Glauber dynamics of the Ising antiferromagnet on the Lieb lattice

Every site of the Lieb lattice (each corner site has 4 neighbours; each edge site has 2 neighbours) has a spin + or −. A configuration's weight has a factor 2/5 per bond with equal spins. At rate 1 each site is redrawn given the rest. Bound the generator's least nonzero decay rate Δ, for all large periodic systems whose sides are multiples of 6 cells.

All bounds and ranges are rounded outwards (lower limits down, upper ones up). The percentage width comes from the printed bounds.

Dobrushin's bound. A one-site difference between two coupled copies heals at rate 1. It spreads to a neighbour no faster than its influence, the total variation by which it changes that neighbour's law. So Δ ≥ 1 − Σ influence. Throughout, outside neighbours are treated as independent, even if shared or adjacent, which only adds cases. A site's law, as one neighbour (the partner) changes, with one row for each value of its odds:
other neighbours | odds +:− without the partner | P(+) if the partner is +, − | influence (decimals rounded up)
corner site:
+++ | 8:125 | 16/641, 4/29 | 0.1130
++− | 2:5 | 4/29, 1/2 | 21/58
+−− | 5:2 | 1/2, 25/29 | 21/58
−−− | 125:8 | 25/29, 625/641 | 0.1130
edge site:
+ | 2:5 | 4/29, 1/2 | 21/58
− | 5:2 | 1/2, 25/29 | 21/58
Here weighting corner and edge sites 7:5 multiplies each term by the neighbour's weight over the site's, and 1 − max((20/7)·21/58, (14/5)·21/58) is −1/29, so it fails.

Pairs. Minus the generator is a sum H of projectors hₓ = 1 − (conditional average over site x), which commute unless adjacent, so H² ≥ H + Σ{h,h′} over bonds. Also {h,h′} ≥ −c(th + h′/t) for any t > 0, with c the two sites' maximal correlation given the rest. The largest distinct values:
their odds without each other | joint weights | c²
2:5, 2:5 | [[4,25], [25,25]] | 525²/(29·50·29·50) = 441/3364
So the largest c equals the largest influence, and this gains nothing on Dobrushin.

The coefficient of h may depend on the other sites, which h leaves alone. An exact check shows {h,h′} + ah + a′h′ ≥ 0 with these a, listed by the site's odds without its partner, for partner +, −:
corner site: 8:125 → 0.2493, 0.054; 2:5 → 0.3143, 0.2493; 5:2 → 0.2493, 0.3143; 125:8 → 0.054, 0.2493
edge site: 2:5 → 0.4985, 0.4985; 5:2 → 0.4985, 0.4985
Over its bonds, a site's a add up, for example, to 4·0.2493 = 0.9972 amid ++++ (corner); 0.054 + 3·0.3143 = 0.9969 amid +++− (corner); 2·0.2493 + 2·0.2493 = 0.9972 amid ++−− (corner); 3·0.3143 + 0.054 = 0.9969 amid +−−− (corner); 2·0.4985 = 0.997 amid ++ (edge); 0.4985 + 0.4985 = 0.997 amid +− (edge); 2·0.4985 = 0.997 amid −− (edge). The largest possible sum is 0.9972, so Δ ≥ 0.0028.

Clusters. A semidefinite program shares the products in H² among the bonds and the connected sets of k sites, so that each set's Σb{h,h′} + Σah is ≥ 0 for every boundary. Then Δ ≥ 1 − Σa, summed over the sets that contain a site.
k | shapes | boundary cases | Δ ≥ (each a constant) | Δ ≥ (each a depends on the neighbours) | unknowns in the latter | seconds
2 | 1 | 8 | fails (≈ −0.024) | 0.00316 | 12 | 0.03
3 | 2 | 27 | fails (≈ −0.024) | 0.0483 | 40 | 0.08
4 | 2 | 40 | 0.0256 | 0.0726 | 60 | 0.4
5 | 4 | 88 | 0.0814 | 0.0814 | 110 | 5
Without the positive products of non-neighbours, k = 5 gives 0.0340.

Upper bound. Δ ≤ ⟨H²⟩/⟨H⟩ for any test function. Take Σεₓuₓ, with u = 1, −1 on +, − and ε alternating in sign, of size 3:2 on corner and edge sites. With dₓ = hₓuₓ, the ratio is 1 + 2Σ_bonds Re(ε*ε′)⟨dd′⟩/Σ_sites |ε|²⟨d²⟩. Each average lies between its extremes over all boundary conditions of a surrounding patch:
patch | ⟨d²⟩ corner | ⟨d²⟩ edge | ⟨dd′⟩ | Δ ≤
6 sites (0.02 s) | 0.375 to 0.562 | 0.585 to 0.813 | 0.136 to 0.204 | 0.436
10 sites (0.03 s) | 0.399 to 0.55 | 0.629 to 0.756 | 0.146 to 0.199 | 0.363
14 sites (0.05 s) | 0.426 to 0.538 | 0.637 to 0.747 | 0.151 to 0.196 | 0.331
20 sites (2 s) | 0.458 to 0.523 | 0.651 to 0.721 | 0.161 to 0.191 | 0.263
Per cell, the last is 1 + (−48·0.161)/(9·0.523 + 8·0.721). So 0.0814 ≤ Δ ≤ 0.263, a width of 69% of the upper bound.